Li²⁺ in a spherical cavity with a harmonic potential: local-energy bounds

In atomic units, H = −½∇² − 3/r + 0.125r² acts in the 3D continuum region r < 2, with ψ = 0 at r = 2. Bound E, the lowest level with ℓ = 0, from both sides. Levels are counted within that sector.

Bounds, including intermediate ones, are rounded outwards (lower ones down, upper ones up). Gaps and shortfalls come from the printed numbers.

The term 0.125r² is at least 0. Removing the wall at r = 2 lowers every level, to the Coulomb level n = 1, so E ≥ −3²/(2·1²) = −4.500. The tangent 3/r ≤ (1/8)/r² + 18 turns the empty cavity's Bessel order 1/2 into 0. That function's first positive zero exceeds 2.404, so E ≥ 2.404²/8 − 18 ≥ −17.28.

Put r = 2x and write the radial function as f(x). On 0 < x < 1,
  Hf = [−x f″ − 2f′ − (12 − 4x³)f]/(8x).
The boundary condition is f(1) = 0. If f > 0 inside, E lies between the extremes of the local energy e = Hf/f (Barta). For e to stay finite, f needs f′(0) = −6f(0) (the cusp) and f″(1) = −2f′(1).

For f = a₀ + a₁x + a₂x² + a₃x³ that means 6a₀ + a₁ = 0, a₀ + a₁ + a₂ + a₃ = 0 and a₁ + 3a₂ + 6a₃ = 0, so f = 1 − 6x + 8x² − 3x³ = (1 − x)(1 − 5x + 3x²). It has a zero between 0 and 1/2, since f(1/2) = −3/8, and gives no bound.

Degree 8 allows:
  f = (1 − x)(46 − 230x + 576x² − 906x³ + 937x⁴ − 618x⁵ + 235x⁶ − 39x⁷) = 46 − 276x + 806x² − 1482x³ + 1843x⁴ − 1555x⁵ + 853x⁶ − 274x⁷ + 39x⁸,
  f′ = −276 + 1612x − 4446x² + 7372x³ − 7775x⁴ + 5118x⁵ − 1918x⁶ + 312x⁷,
  f″ = 1612 − 8892x + 22116x² − 31100x³ + 25590x⁴ − 11508x⁵ + 2184x⁶,
  8x·Hf = −1524x + 8112x² − 18892x³ + 23430x⁴ − 13942x⁵ − 820x⁶ + 7852x⁷ − 6688x⁸ + 3412x⁹ − 1096x¹⁰ + 156x¹¹,
  e = (−762 + 3294x − 6152x² + 5563x³ − 1408x⁴ − 1818x⁵ + 2108x⁶ − 1236x⁷ + 470x⁸ − 78x⁹)/(184 − 920x + 2304x² − 3624x³ + 3748x⁴ − 2472x⁵ + 940x⁶ − 156x⁷).
Expand both polynomials in x^j(1 − x)^(9 − j):
j | numerator | denominator | ratio
0 | −762 | 184 | −4.141
1 | −3564 | 736 | −4.842
2 | −7232 | 1568 | −4.612
3 | −9277 | 2200 | −4.217
4 | −8770 | 2052 | −4.274
5 | −6165 | 1332 | −4.628
6 | −2848 | 628 | −4.535
7 | −847 | 200 | −4.235
8 | −182 | 40 | −4.550
9 | −19 | 4 | −4.750
The denominators are positive, so f has no other zero and e is a weighted mean of the ratios. Rows 1 and 0, rounded outwards, prove −4.843 ≤ E ≤ −4.141.

The next level in the sector is Δ ≈ 4.74 higher. Polynomials fitted to flatten e about a numerical solution's energy, checked exactly, give:
degree | lower | upper | gap/Δ | seconds
5 | −7.0 | 0.4 | 1.6 | 0.01
7 | −4.65 | −4.12 | 0.11 | 0.01
9 | −4.464 | −4.443 | 0.0044 | 0.01
11 | −4.45412 | −4.45354 | 1.2e-4 | 0.02
14 | −4.4538342 | −4.4538327 | 3.2e-7 | 0.03

At E ≈ −4.454 the eigenfunction's series begins 1 − 6x + 17.9x² − 35.8x³ + 53.6x⁴ − 64.7x⁵, and f/46 begins 1 − 6x + 17.5x² − 32.2x³ + 40.1x⁴ − 33.8x⁵. The printed f of degree 8 has ⟨r⟩ ≈ 0.4870, against 0.4887 for the eigenfunction (both uncertified). Its bounds are 0.15 Δ apart, while its mean energy is only 4.5e-5 Δ above E (from unrounded values). The comparison bounds fall short of the best upper bound by 0.0097 Δ (free atom) and 2.7 Δ (inverse-square tangent).

The sector's lowest level of H + g/r is concave in g, with slope ⟨1/r⟩. Local-energy bounds put it above −4.1546 at g = 0.1, above −4.7626 at g = −0.1 and below −4.4538 at g = 0. The two chords give 2.992 ≤ ⟨1/r⟩ ≤ 3.088.